Certified bond orders and spin densities of the anion of hydroquinone in the Hubbard model

The neutral parent is C₆H₆O₂, with the SMILES Oc1ccc(O)cc1. Its eight heavy atoms, numbered in that order, have one π orbital each, and the eight bonds are 1–2–3–4–5–6, 7–8, 2–8 and 5–7. The Hamiltonian is H = −t Σ hᵢⱼ + Σ εᵢnᵢ + U Σ nᵢ↑nᵢ↓, where hᵢⱼ = Σσ (c†ᵢσ cⱼσ + h.c.) hops along a bond. Here t = 1 and U = 6, so energies are in units of t. The site energy εᵢ is −5 on oxygens 1 and 6, and 0 elsewhere.

Consider the lowest state of this finite lattice model with 11 π electrons and total spin S = Sᶻ = 1/2, or the equal mixture if there are several. We bound its expectation values of 11 local operators X, such as h₂₃, Sᶻ₃, n₂↑n₂↓ and S₂·S₃. A bond's order is ⟨hᵢⱼ⟩/2.

Bounds are rounded outwards (lower ones down, upper ones up, after a tiny safety margin that can shift even round values). Ratios and percentages come from the printed numbers.

The Hückel levels are −5.211, −5.205, −1.900, −1, −0.844, 1, 1.111 and 2.049, so 11 free electrons leave an open shell, with one in the orbital at 1. Atom by atom, the frontier orbital is (0, 0, 0.50, −0.50, 0, 0, 0.50, −0.50) at 1. A Lanczos vector of spin 1/2 over 1568 determinants shows that the lowest doublet has ⟨H⟩ ≤ −6.0840, against −5.1146 for the best determinant found, a correlation energy of 0.9694. So that doublet's ⟨X⟩ lies between the least and greatest values over all moments that obey its ceiling on ⟨H⟩, make ⟨A†B⟩ a positive semidefinite matrix, and have ⟨A†Z⟩ = 0 for Z = Σnᵢ − 11 and the total Sᶻ − 1/2 and S⁺. They are also invariant under the four permutations of the atoms that preserve H. A and B run over 1, cᵢσ, nᵢ, nᵢ↑nᵢ↓, cᵢ↑cᵢ↓ and the spins Sᵢ and the families below, together with adjoints, spin-rotated images and i ↔ j.

level | added | moments | ⟨H⟩ ≥ | room under the ceiling | room/correlation energy | seconds for all X
1 | nᵢ↓cᵢ↑ on the 8 atoms | 193 | −7.0643 | 0.9803 | 101% | 4.3
2 | Sᶻᵢcⱼ↑ + S⁻ᵢcⱼ↓ on the 8 bonds; Sᶻᵢcₖ↑ + S⁻ᵢcₖ↓ on the 10 pairs i, k two bonds apart | 725 | −6.4744 | 0.3904 | 40% | 45
3 | c†c and cc on all 28 pairs (the D, Q and G conditions); nᵢcⱼ↑ on the 8 bonds; Sᵢ×Sⱼ on the 8 bonds | 1883 | −6.3071 | 0.2231 | 23% | 450
4 | stationarity conditions, ⟨[H, A†B]⟩ = 0, true of any eigenstate, for A and B of the form cᵢ↑ or nᵢ↓cᵢ↑ | 1895 | −6.2942 | 0.2102 | 22% | 450

Each end of each interval on ⟨X⟩ has its own verified certificate.

X | free electrons | level 1 | level 2 | level 3 | level 4 | symmetry-averaged trial state
h₁₂ | 0.322 | [−0.24, 0.88] | [−0.04, 0.64] | [0.047, 0.559] | [0.249, 0.359] | 0.330
h₂₃ | 1.314 | [0.34, 1.29] | [0.59, 1.17] | [0.638, 1.110] | [0.698, 1.007] | 0.962
h₃₄ | 0.836 | [0.08, 1.56] | [0.41, 1.34] | [0.505, 1.256] | [0.556, 1.120] | 0.658
h₂₃ − h₁₂ | 0.992 | [−0.27, 1.31] | [0.14, 1.04] | [0.225, 0.924] | [0.403, 0.689] | 0.632
Sᶻ₁ | 0.000 | [−0.077, 0.100] | [−0.044, 0.050] | [−0.0169, 0.0330] | [−0.0093, 0.0170] | −0.0030
Sᶻ₂ | 0.000 | [−0.24, 0.35] | [−0.20, 0.33] | [−0.131, 0.287] | [−0.118, 0.275] | −0.074
Sᶻ₃ | 0.125 | [−0.07, 0.26] | [−0.05, 0.23] | [−0.023, 0.193] | [−0.017, 0.187] | 0.163
n₁↑n₁↓ | 0.975 | [0.76, 1.01] | [0.870, 1.001] | [0.901, 1.000] | [0.944, 0.977] | 0.968
n₂↑n₂↓ | 0.235 | [0.00, 0.50] | [0.06, 0.39] | [0.092, 0.345] | [0.140, 0.281] | 0.184
S₁·S₂ | −0.010 | [−0.32, 0.32] | [−0.063, 0.015] | [−0.0341, 0.0060] | [−0.0215, 0.0035] | −0.0061
S₂·S₃ | −0.162 | [−0.56, 0.56] | [−0.38, −0.03] | [−0.346, −0.074] | [−0.330, −0.082] | −0.303

Level 2 proves that bond 2–3 has a higher order than 1–2. No level proves that the interaction lowers ⟨n₂↑n₂↓⟩, that the interaction lowers ⟨S₂·S₃⟩ or that the spin density on atom 2 is negative, as in the trial state. Subtracting level 4's intervals of h₂₃ and h₁₂ would give [0.339, 0.758], 1.47 times as wide as bounding the difference itself. Stationarity narrows the intervals by 6% for Sᶻ₃ up to 79% for h₁₂.

A worse trial state raises the ceiling. At level 3 the interval for h₁₂ then grows like this:

ceiling raised by | room | interval | width/√room
0 | 0.2231 | [0.047, 0.559] | 1.1
0.2 | 0.4231 | [−0.052, 0.651] | 1.1
0.7 | 0.9231 | [−0.226, 0.809] | 1.1
3 | 3.2231 | [−0.681, 1.214] | 1.1

From the first row to the third, the width goes as the room to the power 0.50, near the ½ expected if the least energy at fixed ⟨X⟩ is quadratic in ⟨X⟩.